A gap from dropping squares of the density: one C–S π bond and two lone pairs of sulfine with its S–O bond stretched to 1.75 Å

Sulfine (CH₂OS, SMILES C=S=O), with its S–O bond stretched from 1.46 to 1.75 Å. It lies in the xy plane. Bond lengths in Å: C–S 1.63. We keep 6 electrons in 4 localized RHF/6-31G* orbitals, and freeze the other 26. Filled in the mean field: 1 = s(O), 2 = p(O), 3 = πz(C–S). Empty: 4 = πz*(C–S).
H = Σ h_pq E_pq + ½ Σ (pq|rs) (E_pq E_rs − δ_qr E_ps), where E_pq = a†_p↑ a_q↑ + a†_p↓ a_q↓. It is defined by these rounded integrals, in millihartree, with h_pq = h_qp and (pq|rs) = (qp|rs) = (rs|pq). Any others are small, and are set to zero.
h11 = −3581, h22 = −2935, h33 = −1795, h44 = −1602, h12 = −9, h34 = 143
(11|11) = 811, (11|22) = 720, (11|33) = 221, (11|44) = 245, (22|22) = 728, (22|33) = 236, (22|44) = 253, (33|33) = 413, (33|44) = 398, (44|44) = 429
(12|12) = 137, (14|14) = 11, (23|23) = 1, (24|24) = 3, (34|34) = 115
(11|12) = 1, (11|34) = −34, (22|34) = −35, (33|12) = 4, (33|34) = −6, (44|12) = 4, (44|34) = 46
(12|34) = 5

The aim is a proved window on the lowest singlet level of one symmetry, with a gap that comes from an operator below H whose levels can be written down. The exact low levels and their states were computed first, by diagonalization. No proof relies on them, but they were used to pose the problem, and help to choose the symmetry, where to start, which bounds to try or keep and when to stop. A ket such as |22ud⟩ is the normalized, spin-adapted configuration with those occupations n1, n2, …, where u and d are single electrons that raise and lower the running spin by ½ (Condon–Shortley phases, creators in orbital order). Numbers are shown rounded, so 0.00 need not be exactly zero, and bounds are rounded outwards. Any number whose inputs aren't all shown comes from unrounded values, and a list of the lowest or largest may stop within a tie.

Setting up
Every term of H conserves the parity of n3 + n4. E₁ ≤ E₂ ≤ … are the levels of H on the 6 singlet configurations of 6 electrons with n3 + n4 even.
Measure energies from ⟨2220|H|2220⟩ = 2h11 + 2h22 + 2h33 + (11|11) + (22|22) + (33|33) + 4(11|22) + 4(11|33) + 4(22|33) − 2(12|12) − 2(23|23) = −2·3581 − 2·2935 − 2·1795 + 811 + 728 + 413 + 4·720 + 4·221 + 4·236 − 2·137 − 2 = −10238. The mean field of |2220⟩, F_pq = h_pq + Σ_r n_r [(pq|rr) − ½(pr|rq)], has F11 = −1025, F22 = −433, F33 = −469 and F44 = 61, with the rest at most 1 in size.
The diagonal energies:
  |2220⟩ at 0
  ⟨22ud|H|22ud⟩ = F44 − F33 − (33|44) + 2(34|34) = 61 + 469 − 398 + 2·115 = 362 (πz → πz*)
  ⟨2202|H|2202⟩ = 2F44 − 2F33 + (33|33) + (44|44) − 4(33|44) + 2(34|34) = 2·61 + 2·469 + 413 + 429 − 4·398 + 2·115 = 540 (πz² → πz*²)
  ⟨2022|H|2022⟩ = 2F44 − 2F22 + (22|22) + (44|44) − 4(22|44) + 2(24|24) = 2·61 + 2·433 + 728 + 429 − 4·253 + 2·3 = 1139 (p(O)² → πz*²)
  |ud22⟩ at 1884, |0222⟩ at 2454

A trial state for E₁
Let ψ be the normalized lowest state in a trial space of selected configurations, with the mean μ (an upper bound), the residual r = (H − μ)ψ and the variance σ² = |r|². Select |2220⟩. Then μ = 0.0 and σ² = 13400. Adding a configuration f, with residual r and Δ = H_ff − μ, should lower μ by the second-order gain √(Δ²/4 + r²) − Δ/2 ≈ r²/Δ. Each addition cancels its share of σ², but brings new residuals.
Candidates to add:
  |2202⟩: r = 115, Δ = 540, gain 23, share 99%
Add it. Then μ = −23.47 and σ² = 374. If the first level is E and the second is at least β > μ, then ⟨(H − E)(H − β)⟩ ≥ 0 gives Temple's bound E ≥ μ − σ²/(β − μ), whose last term is the loss.

Dropping every square
For any occupations ν, put ρ_pp = n_p − ν_p and, for p < q, ρ_pq = E_pq + E_qp. With a and b running over these pairs, H = c + Σ u_a ρ_a + W, where W = ½ Σ (a|b) ρ_a ρ_b and u_pq = h_pq + Σ_r [ν_r (pq|rr) − ½(pr|rq)]. Any part of W with a positive definite matrix is a sum of squares and can be dropped, as in Onsager's argument.
Take ν from |2220⟩, so that u_pq = F_pq + ½ Σ_r (ν_r − 1)(pr|rq):
  u11 = −1025 + ½(811 + 137 − 11) = −556.5
  u22 = −433 + ½(137 + 728 + 1 − 3) = −1.5
  u33 = −469 + ½(1 + 413 − 115) = −319.5
  u44 = 61 + ½(11 + 3 + 115 − 429) = −89
  u34 = −1 + ½(−6 − 46) = −27
  u12 = 0.5
There W has the mean ½ Σ (pq|pq)⟨ρ_pq²⟩ = 11 + 3 + 115 = 129, so c = −129. The rounded matrix (a|b) is positive definite, by an exact check, once 0.5 is added to each (pq|pq) with p < q. As ρ_pq² ≤ 4, this shows that W ≥ −½·0.5·4·6 = −6. That leaves the one-electron operator 1620 + Σ u_pq E_pq. Rotating the orbitals within each symmetry to diagonalize u turns its diagonal into −556.5, −1.5, −322.6 and −85.9. The lowest fillings in this sector:
  2022, one singlet: 1620 − 2·556.5 − 2·322.6 − 2·85.9 = −310.0
  2220, one singlet: −310.0 − 2·1.5 + 2·85.9 = −141.2
  2211, one singlet: −310.001 − 2·1.5 + 322.6 + 85.9 = 95.5
So E₁ ≥ −311 and E₂ ≥ −142. With β = −142, which isn't above μ, there's no bound yet.

Keeping the Coulomb terms
For a diagonal bound, keep back C = ½κ Σ (pp|qq) ρ_pp ρ_qq − ½η Σ ρ_pp² from W, and borrow ½ε ρ_pq² for each p < q, with ε large enough that the rest is positive definite given Σ ρ_pp = 0. Since ρ_pq is at most m = 2 − |n_p + n_q − 2| in size, H is at least the diagonal B = c + Σ u_pp ρ_pp + C − Σ |u_pq| m − ½ε Σ m². Scan 21 pairs of κ and η. With β for level 2 of B, these rows have the best pair and some others:
  κ = 0 and η = 0: ε = 0.5, β = −186
  κ = 0.5 and η = 5: ε = 0.5, β = 52
  κ = 0.5 and η = 10: ε = 0.5, β = 47
  κ = 0.5 and η = 20: ε = 0.5, β = 37
  κ = 0.5 and η = 40: ε = 0.5, β = 17
  κ = 0.8 and η = 5: ε = 53, β = −151
  κ = 1 and η = 5: ε = 751, β = −4156
With κ = 0.5 and η = 5, an exact check allows ε = 0.5, and B is lowest in this sector for these occupations:
  2220, one singlet: −129 + 0 + 0 − 54 − 3 = −186
  2211, one singlet: −129 + 230.5 + 6.5 − 54 − 2 = 52
  2202, one singlet: −129 + 461 + 26 − 54 − 3 = 301
So E₁ ≥ −186 and E₂ ≥ 52. With β = 52, E₁ ≥ −23.47 − 374/75.5 = −28.5.

Giving the squares back to the lowest configurations
On |2220⟩ and |22ud⟩, B is −186 and 52, whereas H_ff is 0 and 362. On the rest, B ≥ 300. Of three such sets of lowest configurations that were tried, this one best combines a wide gap with a small matrix.
Let i and j run over a model space, and on the span of the other configurations let H be at least a diagonal matrix with entries b_f > e. Completing the square in their amplitudes folds them into the effective Hamiltonian M_ij = H_ij − Σ_f H_if H_fj/(b_f − e) (Löwdin's partitioning). As H − e has no more negative eigenvalues than M − e, and M falls as e rises, level k is at least the lesser of e and M's k-th eigenvalue.
Fold into |2220⟩ and |22ud⟩, with b_f = B_f and e = 280. This e is a round value near the best one, which was found numerically. The largest terms:
  |2202⟩: couplings 115, 72; H_ff = 540, b_f − e = 21
  |2022⟩: couplings 3, 0; H_ff = 1139, b_f − e = 43
  |0222⟩: couplings 11, 0; H_ff = 2454, b_f − e = 1252
Then:
  M11 = 0 − 115²/21 − 3²/43 − 11²/1252 = −630
  M22 = 362 − 72.1²/21 = 114
  M12 = −1 − 115·72.1/21 = −396
M's lower triangle:
  |2220⟩: −630
  |22ud⟩: −396.4, 114
Its eigenvalues are −802 and 286. So E₂ ≥ 280. With β = 280, E₁ ≥ −23.47 − 374/303 = −24.71.
Keeping squares within bonds was also tried, and gives β = 3 (computed), so it isn't used.

Improving the trial state for E₁
Candidates to add:
  |22ud⟩: r = −0.20·72 − 0.980·1.4 = −15.8, Δ = 385, gain 0.65, share 67%
  |2022⟩: r = 0.980·3 − 0.20 = 2.74, Δ = 1162, gain 0.0065, share 2%
  |0222⟩ (s(O)² → πz*²): r = 0.980·11 = 10.8, Δ = 2477, gain 0.047, share 31%
Add |22ud⟩ and |0222⟩, the best two of these for the window. Then μ = −24.1790 and σ² = 4.56. So E₁ ≥ −24.17896 − 4.56/304 = −24.1940.

Result
So E₁ lies in [−24.194, −24.1789], a window of 0.0151. Diagonalization gives E₁ = −24.18291 and E₂ = 340 (computed).
Temple's loss with each β, for the states with σ² = 373.6 and 4.56:
  no squares kept, β = −142: no bound
  Coulomb terms, β = 52: 4.95 and 0.060
  folding, β = 280: 1.2 and 0.015
  the exact E₂, β = 340: 1.0 and 0.0125

A second case: the out-of-plane π electrons of sulfine with its C–S bond stretched to 3.40 Å

Sulfine (CH₂OS, SMILES C=S=O), with its C–S bond stretched from 1.63 to 3.40 Å. We keep 4 electrons in 3 localized RHF/cc-pVDZ orbitals, and freeze the other 28. Filled in the mean field: 1 = p(O), 2 = p(S). Empty: 3 = p(C).
Now H has these integrals:
h11 = −1917, h22 = −1484, h33 = −457, h12 = −132, h13 = −9, h23 = 18
(11|11) = 780, (11|22) = 305, (11|33) = 126, (22|22) = 485, (22|33) = 151, (33|33) = 609
(12|12) = 5
(11|12) = 9, (11|13) = 7, (11|23) = −5, (22|12) = 2, (22|13) = 1, (22|23) = −9, (33|12) = −1, (33|13) = −4, (33|23) = 8

The aim is a proved window on the lowest singlet level, with a gap that comes from an operator below H whose levels can be written down. Again the exact levels and states were used to pose the problem, and help to choose where to start, which bounds to try or keep and when to stop.

Setting up
E₁ ≤ E₂ ≤ … are the levels of H on the 6 singlet configurations of 4 electrons.
Measure energies from ⟨220|H|220⟩ = 2h11 + 2h22 + (11|11) + (22|22) + 4(11|22) − 2(12|12) = −2·1917 − 2·1484 + 780 + 485 + 4·305 − 2·5 = −4327. The mean field of |220⟩ has F11 = −532, F22 = −394, F33 = 97 and F12 = −121, with the rest at most 1 in size.
The lowest diagonal energies:
  |220⟩ at 0
  ⟨2ud|H|2ud⟩ = F33 − F22 − (22|33) = 97 + 394 − 151 = 340 (p(S) → p(C))
  ⟨u2d|H|u2d⟩ = F33 − F11 − (11|33) = 97 + 532 − 126 = 503 (p(O) → p(C))
  ⟨202|H|202⟩ = 2F33 − 2F22 + (22|22) + (33|33) − 4(22|33) = 2·97 + 2·394 + 485 + 609 − 4·151 = 1472 (p(S)² → p(C)²)

A trial state for E₁
Select |220⟩. Then μ = 0.0 and σ² = 2.00.
Candidates to add:
  |2ud⟩: r = −1.414, Δ = 340, gain 0.0059, share 100%
Add it. Then μ = −0.0059 and σ² = 0.267.

Dropping every square
Take ν from |220⟩, so that u_pq = F_pq + ½ Σ_r (ν_r − 1)(pr|rq):
  u11 = −532 + ½(780 + 5) = −139.5
  u22 = −394 + ½(5 + 485) = −149
  u33 = 97 + ½(−609) = −207.5
  u12 = −115.5, u13 = 5.5, u23 = −9.5
There W has the mean ½ Σ (pq|pq)⟨ρ_pq²⟩ = 0, so c = 0. The rounded matrix (a|b) is positive definite, by an exact check, once 0.5 is added to each (pq|pq) with p < q. As ρ_pq² ≤ 4, this shows that W ≥ −½·0.5·4·3 = −3. That leaves the one-electron operator 574 + Σ u_pq E_pq. Rotating the orbitals to diagonalize u turns its diagonal into −28.0, −207.9 and −260.0. The lowest fillings in this sector:
  022, one singlet: 574 − 2·207.94 − 2·260.0 = −361.9
  112, one singlet: −361.94 − 28.03 + 207.94 = −182.03
  121, one singlet: −361.9 − 28.0 + 260.0 = −129.9
So E₁ ≥ −362 and E₂ ≥ −183. With β = −183, which isn't above μ, there's no bound yet.

Keeping squares within bonds
To keep more, split the orbitals into pieces, and keep back from W some squares within single pieces. Borrow ½ε ρ_pq² for each pair across pieces, with ε the least whole number that makes the rest positive definite given Σ ρ_pp = 0. For such a pair u ρ_pq − ½ε ρ_pq² ≥ −(|u| + ε) m, where m can be n_p + n_q, 2 or 4 − n_p − n_q, and we take these for ν_p + ν_q below, at and above 2. What remains is a sum of independent pieces, whose levels add.
The pieces are orbital 1, orbital 2 and orbital 3. With nothing kept, ε = 1 and level 2 is β = −393.5, with one electron in orbital 1, one electron in orbital 2 and two electrons in orbital 3. Each round scans a grid of multiples for each square, and a grid of changes to all of them at once. Each row is the best of one scan.
Changing these multiples of squares, with any others as they were (a negative one is borrowed):
  150ρ11²: ε = 1, β = −243.5
  150ρ22²: ε = 1, β = −243.5
  150ρ33²: ε = 1, β = −59
  50ρ11², 50ρ22² and 50ρ33²: ε = 1, β = −109
Keep 150ρ33². Level 2 then has one electron in orbital 2 and one electron in orbital 3.
Changing these multiples of squares:
  50ρ11²: ε = 1, β = −34
  25ρ22²: ε = 1, β = −34
  100ρ33²: ε = 1, β = −109
  50ρ11², 50ρ22² and 200ρ33²: ε = 2, β = 26.5
Keep 50ρ11², 50ρ22² and 200ρ33². Level 2 then has one electron in orbital 1 and one electron in orbital 3.
Changing these multiples of squares:
  75ρ11²: ε = 2, β = 36
  75ρ22²: ε = 2, β = 26.5
  150ρ33²: ε = 1, β = −18.5
  100ρ11², 100ρ22² and 250ρ33²: ε = 4, β = 116.5
Keep 100ρ11², 100ρ22² and 250ρ33². Level 2 then has one electron in orbital 1 and one electron in orbital 3.
Changing these multiples of squares:
  150ρ11²: ε = 5, β = 121
  75ρ22²: ε = 3, β = 106
  150ρ33²: ε = 2, β = 26.5
Keep 150ρ11². Level 2 then has one electron in orbital 2 and one electron in orbital 3.
Keeping 150ρ11² + 100ρ22² + 250ρ33², an exact check allows ε = 5. The pairs across pieces take c to −50 and the u_pp to −19, −28.5 and −207.5. Each piece's levels, for 0, 1, 2, … electrons:
  orbital 1: 638; 169; 0
  orbital 2: 457; 128.5; 0
  orbital 3: 0; 42.5; 585
The lowest sums that can be a singlet:
  nothing excited: −50 + 0 + 0 + 0 = −50.0
  one electron in orbital 2 and one electron in orbital 3: −50 + 0 + 128.5 + 42.5 = 121.0
  one electron in orbital 1 and one electron in orbital 3: −50 + 169 + 0 + 42.5 = 161.5
So E₁ ≥ −50 and E₂ ≥ 121. With β = 121, E₁ ≥ −0.00588 − 0.267/121 = −0.00809.

Keeping the Coulomb terms
Scan 21 pairs of κ and η. With β for level 2 of B, these rows have the best pair and some others:
  κ = 0 and η = 0: ε = 0.5, β = −374
  κ = 0.5 and η = 20: ε = 1, β = −23.5
  κ = 0.8 and η = 20: ε = 2, β = 92
  κ = 1 and η = 5: ε = 44, β = 60.5
  κ = 1 and η = 10: ε = 22, β = 121.5
  κ = 1 and η = 20: ε = 11, β = 144.5
  κ = 1 and η = 40: ε = 5.5, β = 141
  κ = 1 and η = 80: ε = 3, β = 108.5
With κ = 1 and η = 20, an exact check allows ε = 11, and B is lowest in this sector for these occupations:
  220, one singlet: 0 + 0 + 0 − 30 − 44 = −74
  211, one singlet: 0 − 58.5 + 376 − 140 − 33 = 144.5
  121, one singlet: 0 − 68 + 548.5 − 136 − 33 = 311.5
So E₁ ≥ −74 and E₂ ≥ 144. With β = 144, E₁ ≥ −0.00588 − 0.267/144 = −0.00774.

Giving the squares back to the lowest configurations
On |220⟩, |2ud⟩ and |u2d⟩, B is −74, 144.5 and 311.5, whereas H_ff is 0, 340 and 503. On the rest, B ≥ 1092. Of three such sets of lowest configurations that were tried, this one best combines a wide gap with a small matrix.
Fold into |220⟩, |2ud⟩ and |u2d⟩, with b_f = B_f and e = 270. This e is a round value near the best one, which was found numerically. The largest terms:
  |202⟩: couplings 0, 23, 0; H_ff = 1472, b_f − e = 823
  |ud2⟩: couplings 0, 5, −12; H_ff = 1485, b_f − e = 866
  |022⟩: couplings 0, 0, −16; H_ff = 2143, b_f − e = 1502
Then:
  M22 = 340 − 23²/823 − 5²/866 = 339
  M33 = 503 − 12²/866 − 16²/1502 = 503
  M23 = 122 + 5·12/866 = 122
M's lower triangle:
  |220⟩: 0
  |2ud⟩: −1.4, 339
  |u2d⟩: 0, 122, 503
Its eigenvalues are −0.01, 274 and 568. So E₂ ≥ 270. With β = 270, E₁ ≥ −0.005882 − 0.2668/270 = −0.00688.

Improving the trial state for E₁
Candidates to add:
  |202⟩: r = 0.00416·22.6 = 0.094, Δ = 1472, gain 0.000006, share 3%
  |u2d⟩: r = 0.004159·122 = 0.5074, Δ = 503, gain 0.00051, share 96.5%
Add |u2d⟩, the best one of these for the window. Then μ = −0.00644 and σ² = 0.0122. So E₁ ≥ −0.00644 − 0.0122/270 = −0.00649. Instead, |202⟩ gives μ = −0.00589, σ² = 0.259, E₁ ≥ −0.00685.

Result
So E₁ lies in [−0.00649, −0.00644], a window of 0.00005. Diagonalization gives E₁ = −0.006452 and E₂ = 274 (computed).
Temple's loss with each β, for the states with σ² = 0.267 and 0.0122:
  no squares kept, β = −183: no bound
  squares within bonds, β = 121: 0.0022 and 0.00010
  Coulomb terms, β = 144: 0.0019 and 0.000085
  folding, β = 270: 0.00099 and 0.000045
  the exact E₂, β = 274: 0.00097 and 0.000045